Free energy of the three-state Potts antiferromagnet on the dice lattice

The infinite dice lattice has sites A, B and C in each cell (x,y). The bonds are A–B, A–B(−1,0), A–B(0,−1), B–C, B–C(−1,0), B–C(0,−1) and their translates, where a bare letter means cell 0. Each site has one of the colours a, b, c, and δᵢⱼ is 1 for equal colours and 0 otherwise. The Boltzmann weight has a factor (2/5)^δᵢⱼ for each bond. Z sums these weights on a box of N sites with free boundaries. Bound p = lim (ln Z)/N, which is −βf per site.

Bounds are rounded outwards (lower ones down, upper ones up). Gaps and percentages come from the printed numbers.

Give the states a, b, c independent probabilities (7/15, 1/15, 7/15) on A and C; (1/11, 9/11, 1/11) on B. By Gibbs–Bogoliubov, p is at least any state's entropy plus its mean log weight, here 0.7946 + (46/165) ln(2/5), so p ≥ 0.5391.

Order the sites by y, then x, then letter, and write the weight as a product of one factor W per site, which depends on that site and on a few earlier ones, its shield. Summing over the last site turns its W into a number R(shield), and so on backwards, so each site multiplies Z by between min R and max R. Moving a positive factor from some sites in one W to their translates in another leaves p unchanged, and can make R more even. Each site is numbered 0, and its shield 1, 2, … is the first k of its list, but always includes those before the semicolon, with which it interacts.
A: B(−1,0), B(0,−1); C(−1,0), C(0,−1), B(1,−1), C(1,−1), B(2,−1), C(2,−1)
B: A, C(−1,0), C(0,−1); B(1,−1), C(1,−1), B(2,−1), B(−1,0), C(2,−1)
C: B; C(1,−1), B(2,−1), B(1,−1), C(2,−1), C(−1,0), B(3,−1), B(−1,0)
Shield states are listed up to permuting the colours.

With nothing moved, only the sites that interact with site 0 matter.
A: W = (2/5)^(δ₀₁ + δ₀₂), so R(aa) = 4/25 + 2 = 54/25, R(ab) = 2×2/5 + 1 = 9/5.
B: W = (2/5)^(δ₀₁ + δ₀₂ + δ₀₃), so R(aaa) = 8/125 + 2 = 258/125, R(aab) = R(aba) = R(abb) = 4/25 + 2/5 + 1 = 39/25, R(abc) = 3×2/5 = 6/5.
C: W = (2/5)^δ₀₁, and R = 2/5 + 2 = 12/5 always.
Hence 9/5 × 6/5 × 12/5 ≤ e^(3p) ≤ 54/25 × 258/125 × 12/5, and 0.548 ≤ p ≤ 0.791.

At k = 2, move factors from 2,3 of B to 0,2 of C.
A: W = (2/5)^(δ₀₁ + δ₀₂), so R(aa) = 4/25 + 2 = 54/25, R(ab) = 2×2/5 + 1 = 9/5.
B: W = (2/5)^(δ₀₁ + δ₀₂ + δ₀₃) · (3/4)^δ₂₃, so R(aaa) = 6/125 + 2×3/4 = 387/250, R(aab) = R(aba) = 4/25 + 2/5 + 1 = 39/25, R(abb) = 3/10 + 3/25 + 3/4 = 117/100, R(abc) = 3×2/5 = 6/5.
C: W = (2/5)^δ₀₁ · (4/3)^δ₀₂, so R(aa) = 8/15 + 2 = 38/15, R(ab) = 2/5 + 4/3 + 1 = 41/15.
Hence 9/5 × 117/100 × 38/15 ≤ e^(3p) ≤ 54/25 × 39/25 × 41/15, and 0.558 ≤ p ≤ 0.741.

At k = 4, move factors from 1,2 of A to 0,4 of B; 1,3 of A to 1,0 of C; 2,3 of A to 4,0 of C; 1,2 of B to 0,3 of A; 1,3 of B to 0,4 of A and 2,3 of B to 0,2 of C.
A: W = (2/5)^(δ₀₁ + δ₀₂) · (6/7)^(−δ₀₃ − δ₀₄ + δ₁₂) · (23/22)^(δ₁₃ + δ₂₃), so R(aaaa) = 2.078, R(aaab) = 0.175 + 1.093 + 0.937 = 2.205, R(aaba) = 0.160 + 1 + 0.857 = 2.017, R(aabb) = 2.161, R(aabc) = 2.137, R(abaa) = R(abbb) = 2.033, R(abab) = R(abba) = 2.021, R(abac) = R(abbc) = 2.126, R(abca) = R(abcb) = 2.033, R(abcc) = 2.161.
B: W = (2/5)^(δ₀₁ + δ₀₂ + δ₀₃) · (7/6)^(δ₀₄ − δ₁₂ − δ₁₃ − δ₂₃), so R(aaaa) = 0.0470 + 2×0.6297 ≈ 1.306, R(aaab) = 0.040 + 0.735 + 0.630 = 1.405, R(aaba) = R(abaa) = R(abbb) = 0.160 + 0.343 + 0.857 = 1.360, R(aabb) = R(abab) = R(abba) = 0.137 + 0.400 + 0.857 = 1.394, R(aabc) = R(abac) = R(abbc) = 0.137 + 0.343 + 1 = 1.480, R(abca) = R(abcb) = R(abcc) = 0.467 + 2×0.400 = 1.267.
C: W = (2/5)^δ₀₁ · (22/23)^(δ₀₁ + δ₀₄) · (7/6)^δ₀₂, so R(aaaa) = R(aaba) = 0.427 + 2 = 2.427, R(aaab) = R(aabb) = R(aabc) = 0.446 + 0.957 + 1 = 2.403, R(abaa) = R(abba) = R(abca) = 0.366 + 1.167 + 1 = 2.533, R(abab) = R(abbb) = R(abcb) = 0.383 + 1.116 + 1 = 2.499, R(abac) = R(abbc) = R(abcc) = 0.3826 + 1.1667 + 0.9565 ≈ 2.506.
Hence, rounding outwards, 2.017 × 1.266 × 2.402 ≤ e^(3p) ≤ 2.205 × 1.480 × 2.533, and 0.604 ≤ p ≤ 0.705.

Next, arbitrary moved factors are optimized for each side separately, the lower one by a local search. The upper bound is then the Markov entropy decomposition, which replaces the entropy per site by that of a site given its shield. Gaps are relative to Δ = p − 0.4878, the gain over uniformly random states, which is 0.174 at the midpoint of the best bounds.
k | shield states | p ≥ | p ≤ | gap/Δ | time
1 | 8 | 0.588 | 0.791 | 117% | 0.2 s
2 | 9 | 0.590 | 0.739 | 86% | 0.2 s
3 | 15 | 0.597 | 0.737 | 80% | 0.2 s
4 | 42 | 0.631 | 0.679 | 28% | 0.3 s
5 | 123 | 0.649 | 0.673 | 14% | 0.5 s
6 | 366 | 0.655 | 0.667 | 6.9% | 2 s
7 | 1,095 | 0.6571 | 0.6649 | 4.5% | 25 s
8 | 3,282 | 0.6591 | 0.6635 | 2.5% | 13 s

Adding C(0,−1) for A, B(1,−1) for B and B(1,−1) for C at k = 4 divides the gap by 2.9, while adding C(−1,0) for A and B(2,−1) for C at k = 3 removes 6.0% of it. The Bethe approximation, 0.6523, lies 3.9% of Δ below the best lower bound. At k = 6, the upper bound is 0.791 with nothing moved, no better with one-site factors, 0.681 with pairs, 0.668 with triples and 0.667 with four-site factors, as with all factors.

The local distribution that attains the k = 8 upper bound has, uncertified, ⟨δᵢⱼ⟩ = 0.146, against 0.139 in the product state. With the weight (2/5)^(δᵢⱼ) changed to w^(δᵢⱼ), the bounds on p are these.
w | product state ≥ | k = 6 ≥ | k = 6 ≤
1/6 | 0.466 | 0.474 | 0.534
1/4 | 0.478 | 0.529 | 0.572
1/3 | 0.503 | 0.600 | 0.622
2/5 | 0.539 | 0.655 | 0.667
1/2 | 0.636 | 0.7354 | 0.7393
3/5 | 0.758 | 0.8130 | 0.8142
3/4 | 0.906 | 0.92468 | 0.92479